Barta bounds for the odd (0,2) level of charges 3 and 1 in a plane at R = 2.5

An electron in ℝ² has H = −½Δ − 3/r_A − 1/r_B in atomic units, with A and B fixed 2.5 apart. With ξ = (r_A+r_B)/2.5 and η = (r_B−r_A)/2.5, the odd (0,2) state is y f(ξ)g(η), y being the coordinate across the axis, where f has no node and g has 2 nodes. We enclose its energy E without any integral.

Bounds are rounded outwards (lower ones down, upper ones up). Gaps come from the printed bounds.

For E = −(8/25)p², 2r_Ar_B(H−E) acts on fg as the sum of
X = −(ξ²−1)∂² − 3ξ∂ + p²(ξ²−1) − 10ξ and Y = −(1−η²)∂² + 3η∂ + p²(1−η²) − 5η.
X's lowest eigenvalue α and Y's third β grow with p and cancel at this level, so α + β ≥ 0 at some p proves E ≥ −(8/25)p². Barta's inequality, applied between the nodes, keeps them within the ranges of Xf/f and Yg/g for trial functions with the right numbers of nodes. These ratios have poles unless Xf and Yg vanish at the nodes.

From below, take p = 1.5055, t = (ξ−1)/(ξ+1) in [0,1), and f = (ξ+1)^(1.8212) e^(−1.5055ξ)h(t). Then Xf/f has the term (3.011×3.3212 − 10)ξ ≥ 0.0001332, and the rest is −8.21543 − 4.22737t − [t(1−t)²h″ + (1.5 − 4.3796t − 3.1424t²)h′]/h. Put h = exp(∫v dt) with v = 0.6695. That makes the rest
−9.21968 − 1.74346t + 3.00030t² − 0.44823t³,
whose turning and end values are −9.21968 at t = 0, −9.48519 at 0.31 and −8.41107 at 1. Adding the ξ term's 0.0001332, α ≥ −9.4851.
Put g = (η+0.2591)(η−0.6813)exp(∫v dη) with v = ℓ + (η+0.2591)(η−0.6813)(−0.0349), where ℓ ≈ 0.70106 + 0.20958η has the least degree that makes Yg vanish at −0.2591 and 0.6813. Then Yg/g = 2.26653 − 5η − 2.26653η² − (1−η²)(0.72448 + 0.24748η + 0.00095η² − 0.01566η³ + 0.00122η⁴) + 3η(0.70722 + 0.22432η − 0.0349η²) − (−7.94688 − 3.12082η − 0.86780η² + 0.1396η³), the last bracket coming from differentiating the factor (η+0.2591)(η−0.6813). That is
9.48893 − 0.00500η − 0.00225η² + 0.01884η³ − 0.00026η⁴ − 0.01566η⁵ + 0.00122η⁶,
whose turning and end values are 9.48945 at η = −1, 9.48718 at −0.81, 9.48977 at −0.27, 9.48761 at 0.39, 9.48828 at 0.75 and 9.48581 at 1. So β ≥ 9.4858, α + β ≥ 0.0007, and E ≥ −(8/25)(1.5055)² ≥ −0.7253. Here and below, coefficients are shown rounded, but each step and value uses the exact ones.

From above, take p = 1.45, and f = (ξ+1)^(1.94) e^(−1.45ξ)h(t). Then Xf/f has the term (2.9×3.44 − 10)ξ ≤ −0.024, and the rest is −8.536 − 4.734t − [t(1−t)²h″ + (1.5 − 3.92t − 3.38t²)h′]/h. Put h = exp(∫v dt) with v = 0.65. That makes the rest
−9.511 − 2.608t + 3.042t² − 0.423t³,
whose turning and end values are −9.511 at t = 0, −10.109 at 0.48 and −9.500 at 1. Adding the ξ term's −0.024, α ≤ −9.52.
Put g = (η+0.26)(η−0.68)exp(∫v dη) with v = ℓ + (η+0.26)(η−0.68)(−0.03), where ℓ ≈ 0.698 + 0.200η has the least degree that makes Yg vanish at −0.26 and 0.68. Then Yg/g = 2.103 − 5η − 2.103η² − (1−η²)(0.707 + 0.239η + 0.003η² − 0.013η³ + 0.0009η⁴) + 3η(0.703 + 0.213η − 0.03η²) − (−7.973 − 3.078η − 0.825η² + 0.12η³)
= 9.369 − 0.052η + 0.064η² + 0.042η³ + 0.002η⁴ − 0.013η⁵ + 0.0009η⁶,
whose turning and end values are 9.459 at η = −1, 9.360 at 0.32 and 9.412 at 1. So β ≤ 9.46, α + β ≤ −0.06, and E ≤ −(8/25)(1.45)² ≤ −0.672.

At p = 1.5055, α's floor −9.4851 becomes −12.45 without the coefficient 0.6695. At p = 1.5055, β's floor 9.4858 becomes 8.65 with the node −0.2591 at −0.3091, 8.30 with the node −0.2591 at −0.2091, 6.50 with the node 0.6813 at 0.6313, 7.42 with the node 0.6813 at 0.7313 and 9.35 without the coefficient −0.0349. Without (ξ+1)^(1.8212), Xf/f would fall like −5.4835ξ and give no bound.

Tuning p, the nodes and the polynomials in the two exponents, of the listed degrees in t and η, gives these bounds on E. It starts from a fit to the finite-difference results below. The slack is how far the floors lie under α and β at the true p.
degrees | lower | upper | gap/(−E) | slack under α, β | time
0, 2 | −0.939 | −0.576 | 50% | 3, 0.08 | 90 ms
0, 3 | −0.931 | −0.581 | 49% | 3, 0.0006 | 0.1 s
1, 4 | −0.726 | −0.685 | 5.7% | 0.05, 0.0006 | 0.1 s
1, 5 | −0.726 | −0.685 | 5.7% | 0.05, 7×10⁻⁵ | 0.2 s
2, 6 | −0.7222 | −0.7199 | 0.32% | 0.02, 3×10⁻⁶ | 0.1 s
3, 8 | −0.72090 | −0.72060 | 0.042% | 0.0007, <10⁻⁶ | 0.2 s
4, 10 | −0.720856 | −0.720831 | 0.0035% | 0.0002, <10⁻⁶ | 0.2 s

Finite differences, uncertified, give E ≈ −0.720840 and α = −β ≈ −9.481, with g vanishing at η ≈ −0.259 and 0.681.